Ground-space overlaps and the gap of a 5-state chain with a matrix-product ground state

On an infinite chain with the states |0⟩, |1⟩, |2⟩, |3⟩, |4⟩, Ω has amplitudes ⋯A(s₁)A(s₂)⋯, where
A(0) = [[0,0,2], [1,0,0], [0,1,0]]
A(1) = [[0,2,0], [0,0,0], [0,0,0]]
A(2) = [[0,0,0], [0,2,0], [0,0,0]]
A(3) = [[0,1,0], [0,0,1], [2,0,0]]
A(4) = [[1,0,0], [0,0,0], [0,0,1]]
In H = Σhᵢ, each h projects 2 adjacent sites on the kernel of their density matrix in Ω. Bound the bulk gap Δ.

All bounds are rounded outwards (lower ones down, upper ones up). Percentages come from the printed bounds.

The entries of A(s₁)A(s₂) give the 2-site states that occur in Ω:
(1,1): 4|03⟩ + 2|10⟩ + |30⟩ + |44⟩
(1,2): 2|00⟩ + 4|12⟩ + 2|32⟩ + 2|41⟩ + |43⟩
(1,3): 2|04⟩ + 2|13⟩ + |33⟩ + 2|40⟩
(2,1): |04⟩ + 2|20⟩ + 2|33⟩
(2,2): 2|01⟩ + |03⟩ + 4|22⟩ + |30⟩
(2,3): 2|00⟩ + 2|23⟩ + |34⟩
(3,1): |00⟩ + 2|34⟩ + 2|43⟩
(3,2): 2|02⟩ + 4|31⟩ + 2|33⟩ + |40⟩
(3,3): |03⟩ + 4|30⟩ + |44⟩
They span 9 of 25 dimensions. Products of length 2 span all 3×3 matrices and 3 sites have exactly 9 zero-energy states. So on any longer stretch those differ only by their end indices, and Ω is the infinite chain's only one.

Lower bounds. Let εₘ be the least nonzero level of m consecutive terms with open ends. Terms more than 1 apart commute, so their products are ≥ 0, and ‖h‖ ≤ 1. Squaring the block and adding its translates, as Knabe did, then gives Δ ≥ (mεₘ − 1)/(m − 1), which no length below makes positive. A semidefinite program also finds a γ for which H² − γH splits into positive m-term pieces and positive distant products, so Δ ≥ γ.
m | largest matrix | εₘ ≥ | unknowns in the program | γ | seconds
2 | 40 | 0.0830 | 31 | fails (≈ −0.51) | 0.08
3 | 205 | 0.1009 | 2007 | 0.0427 | 5

The transfer map E(X) = ΣA(s)XA(s)ᵀ is [[1,5,4], [1,4,1], [4,1,1]] on X₁₁,X₂₂,X₃₃ and [[0,1,2], [1,0,2], [2,2,1]] on X₁₂,X₂₃,X₃₁ (likewise transposed). From (x + 3)(x + 1)²(x − 2)(x − 7)(x² − 2x − 7)² = 0 its top eigenvalue is λ = 7, with left eigenvector L = diag(1, 2, 1) and right R = diag(17, 10, 13). The next in modulus is 3.83, so the correlation length is 1.66.

Inner products of n-site ground states are entries of Eⁿ, here block by block:
E²: [[22,29,13], [9,22,9], [9,25,18]]; [[5,4,4], [4,5,4], [4,4,9]]
E³: [[103,239,130], [67,142,67], [106,163,79]]; [[12,13,22], [13,12,22], [22,22,25]]
They fix δ = ‖G_XY G_YZ − G_XYZ‖, where G projects on the zero-energy states of adjacent stretches X, Y, Z. Following Fannes, Nachtergaele and Werner, cover the chain by blocks XY of m terms, s = |X| = |Z| sites apart. Each is at least εₘ(1 − G), and those projectors add up to an operator with gap at least 1 − 2δ. Averaging over the s placements gives Δ ≥ (s/m)εₘ(1 − 2δ):
2+1+2 sites: δ ≤ 0.728, no bound
2+2+2 sites: δ ≤ 0.323, Δ ≥ (2/3)·0.1009·0.354 ≥ 0.0238
Nachtergaele's martingale method instead sorts an excitation by the leftmost site Z at which it leaves the ground space. If YZ has n sites and m terms, X is infinite and δ√n < 1, then Δ ≥ εₘ(1 − δ√n)²/m:
∞+2+1 sites: δ ≤ 0.396, δ√3 ≤ 0.686, Δ ≥ 0.0830·0.314²/2 ≥ 0.00409
∞+3+1 sites: δ ≤ 0.235, δ√4 ≤ 0.47, Δ ≥ 0.1009·0.53²/3 ≥ 0.00944

One site has density matrix [[48,0,0,0,0], [0,20,0,10,0], [0,0,40,0,0], [0,10,0,52,0], [0,0,0,0,15]]/175. A single mode Σₓe^(ikx)(Oₓ − ⟨O⟩)Ω is orthogonal to Ω, so Δ is at most its energy f/S, where f and S are the Fourier sums over all x of ⟨O₀†HOₓ⟩ and of the connected Cₓ = ⟨O₀†Oₓ⟩. Cₓ and S come from unrounded values. The 9 best distinct bounds from the |s⟩⟨t|, with k the best multiple of π/2 or π/3 for each O:
O | ⟨O⟩ | C₀, C₁, C₂ | f | k | S | Δ ≤
|0⟩⟨1| | 0 | 4/35, 0, 16/1715 | 0.1036 − 0.003463 cos k | 0 | 36/245 | 0.682
|0⟩⟨3| | 0 | 52/175, 2/35, 46/1715 | 0.285 + 0.0258 cos k | 0 | 654/1225 | 0.583
|0⟩⟨4| | 0 | 3/35, 26/1225, 27/2450 | 0.0690 + 0.0141 cos k | 0 | 499/2800 | 0.467
|2⟩⟨2| | 8/35 | 216/1225, 96/1225, 192/8575 | 0.1325 + 0.05487 cos k | 0 | 0.3958 | 0.474
|3⟩⟨0| | 0 | 48/175, 2/35, 46/1715 | 0.2207 + 0.02702 cos k | 0 | 626/1225 | 0.485
|3⟩⟨3| | 52/175 | 0.209, −0.0112, 0.0143 | 0.1997 + 0.03657 cos k | π | 671/2450 | 0.596
|3⟩⟨4| | 0 | 3/35, 34/1225, 0.0117 | 0.05865 + 0.01671 cos k | 0 | 551/2800 | 0.383
|4⟩⟨0| | 0 | 48/175, 26/1225, 27/2450 | 0.3731 − 0.04002 cos k | 0 | 0.3668 | 0.909
|4⟩⟨3| | 0 | 52/175, 34/1225, 0.0117 | 0.416 − 0.0380 cos k | 0 | 0.408 | 0.927
Optimizing a plane wave of one tensor that replaces the A's on 1, 2, 3 sites (36, 180, 900 parameters, 4 s) gives Δ ≤ 0.0902, 0.0786, 0.0775 at k = 0.

So 0.0427 ≤ Δ ≤ 0.0775, a width of 45% of the upper bound. Overlapping blocks reach 31% of the upper bound, and the martingale method 12%.